Two-sided bounds on the π ionization energies of 2-nitrophenol

2-Nitrophenol, C₆H₅NO₃, has the SMILES Oc1ccccc1[N+](=O)[O-], whose order numbers its heavy atoms. It is held planar, with these (y, z) in Å: O1 (2.25, 0.74), C2 (1.08, 0.10), C3 (1.09, −1.31), C4 (−0.09, −2.03), C5 (−1.34, −1.38), C6 (−1.38, 0), C7 (−0.19, 0.74), N8 (−0.28, 2.19), O9 (0.78, 2.85), O10 (−1.39, 2.71), H on O1 (2.05, 1.70). The other hydrogens lie on the outer bisectors, with C–H = 1.09 Å. Ĥ is the Coulomb Hamiltonian of 8 of its 12 valence π electrons (64 electrons in all are frozen) in 8 orbitals: π₃² π₄² π₅² π₆² of Hartree–Fock (RHF) in 6-31G, and the 4 virtual π combinations closest to the STO-3G space. Its rounded integrals define a finite-basis problem, not the continuum one. Energies are in eV, with totals counted from E(RHF) = −508.797 Eh. The Fock levels are π₃ −14.08 (23% on O1), π₄ −12.76 (52% on O9), π₅ −10.68 (30% on C7), π₆ −9.53 (30% on C5), π₇ 1.79 (32% on N8), π₈ 5.40 (28% on C2), π₉ 5.65 (28% on C4) and π₁₀ 11.25 (18% each on C4 and C5). Percentages are uncertified weights of orbitals on atoms and, below, of vectors in excitations i → a of the RHF determinant (only the largest are listed).

ψ is the lowest of 1764 ¹A′ states (in Cs). Bound the vertical ionization energies I₁ ≤ I₂ ≤ …, counted within each symmetry, to ²A″ states of C₆H₅NO₃⁺ in the same orbitals, with trial spaces of up to n + 1 holes and n particles (1h, 2h1p, …) and sharp floors under higher levels. Bounds are rounded outwards. Widths are taken from the printed bounds; other table entries, intermediate steps and diagnostics use unrounded values.

As exceptions, the intervals for I + ε and comparisons between bounds come from the printed numbers. In the tables, the Ritz value θ₁ is an upper bound, and so is rounded up.

A converged Temple bound fixes ψ's energy at −2.4310. Counted from there, Ritz values θ_j are upper bounds on I_j. Let W be the Gram matrix of their residuals, with W₁₁ = σ₁². Let β_m be level m + 1, rounded down after an untimed diagonalization and proved by a Cholesky factorization, so that I_(m+1) ≥ β_m. If θ_m < β_m, the eigenvalues of the m×m matrix θ_j δ_jk − W_jk/√((β_m − θ_j)(β_m − θ_k)) are lower bounds on I₁ to I_m (Lehmann; Temple for m = 1).

²A″ has 2352 states, beginning with 84% π₆ hole, 83% π₅ hole, 53% π₄ hole and 65% π₃ hole, and β₁ = 10.34, β₂ = 11.50 and β₃ = 12.79. The bare π₆ hole has θ = 9.526 + 2.431, and 21% of its variance is from 2h1p terms; its largest part is 21% π₄² π₆ → π₇². At 4h3p, θ₁ = 9.430, θ₂ = 10.427, W₁₁ = 3.429, W₂₂ = 3.377 and |W₁₂| = 0.1756. Temple gives I₁ ≥ 9.430 − 3.429/(10.34 − 9.430) ≈ 5.66. For m = 2 the diagonal is 9.430 − 3.429/2.070 = 7.77 and 10.427 − 3.377/1.073 = 7.28, and the coupling 0.1756/√(2.070×1.073) = 0.118, so I₁ ≥ 7.25 and I₂ ≥ 7.80.
space | size | ms | θ₁ | σ₁ | I₁ ≥ (m = 1) | I₁ ≥ (m = 2) | I₁ ≥ (m = 3) | I₂ without β₁ | I₃ without β₂
1h | 4 | 10 | 11.96 | 6.70 | – | – | – | ≤ 13.11 | ≤ 15.19
2h1p | 68 | 12 | 11.23 | 6.06 | – | – | – | ≤ 12.22 | ≤ 13.18
3h2p | 412 | 20 | 9.55 | 2.60 | 0.99 | 3.00 | −1.04 | [7.32, 10.57] | [7.51, 11.95]
4h3p | 1176 | 160 | 9.44 | 1.85 | 5.66 | 7.25 | 8.40 | [8.99, 10.43] | [9.59, 11.57]
5h4p | 1940 | 780 | 9.347 | 0.462 | 9.131 | 9.246 | 9.284 | [10.253, 10.345] | [11.26, 11.51]
6h5p | 2284 | 1100 | 9.343 | 0.223 | 9.292 | 9.319 | 9.328 | [10.321, 10.342] | [11.483, 11.502]
At 4h3p, m = 3 is 3.6 times as tight as Temple.

The best bounds, including those from β, compare with Koopmans' theorem (ε is the Fock level, as rounded) as follows, for the distinct tabulated levels enclosed to within 2 eV:
state | largest part | I | width/I | Koopmans' −ε | I + ε
1 ²A″ | 84% π₆ hole | [9.328, 9.343] | 0.16% | 9.53 | [−0.202, −0.187]
2 ²A″ | 83% π₅ hole | [10.34, 10.342] | 0.019% | 10.68 | [−0.340, −0.338]
3 ²A″ | 53% π₄ hole | [11.50, 11.502] | 0.017% | 12.76 | [−1.260, −1.258]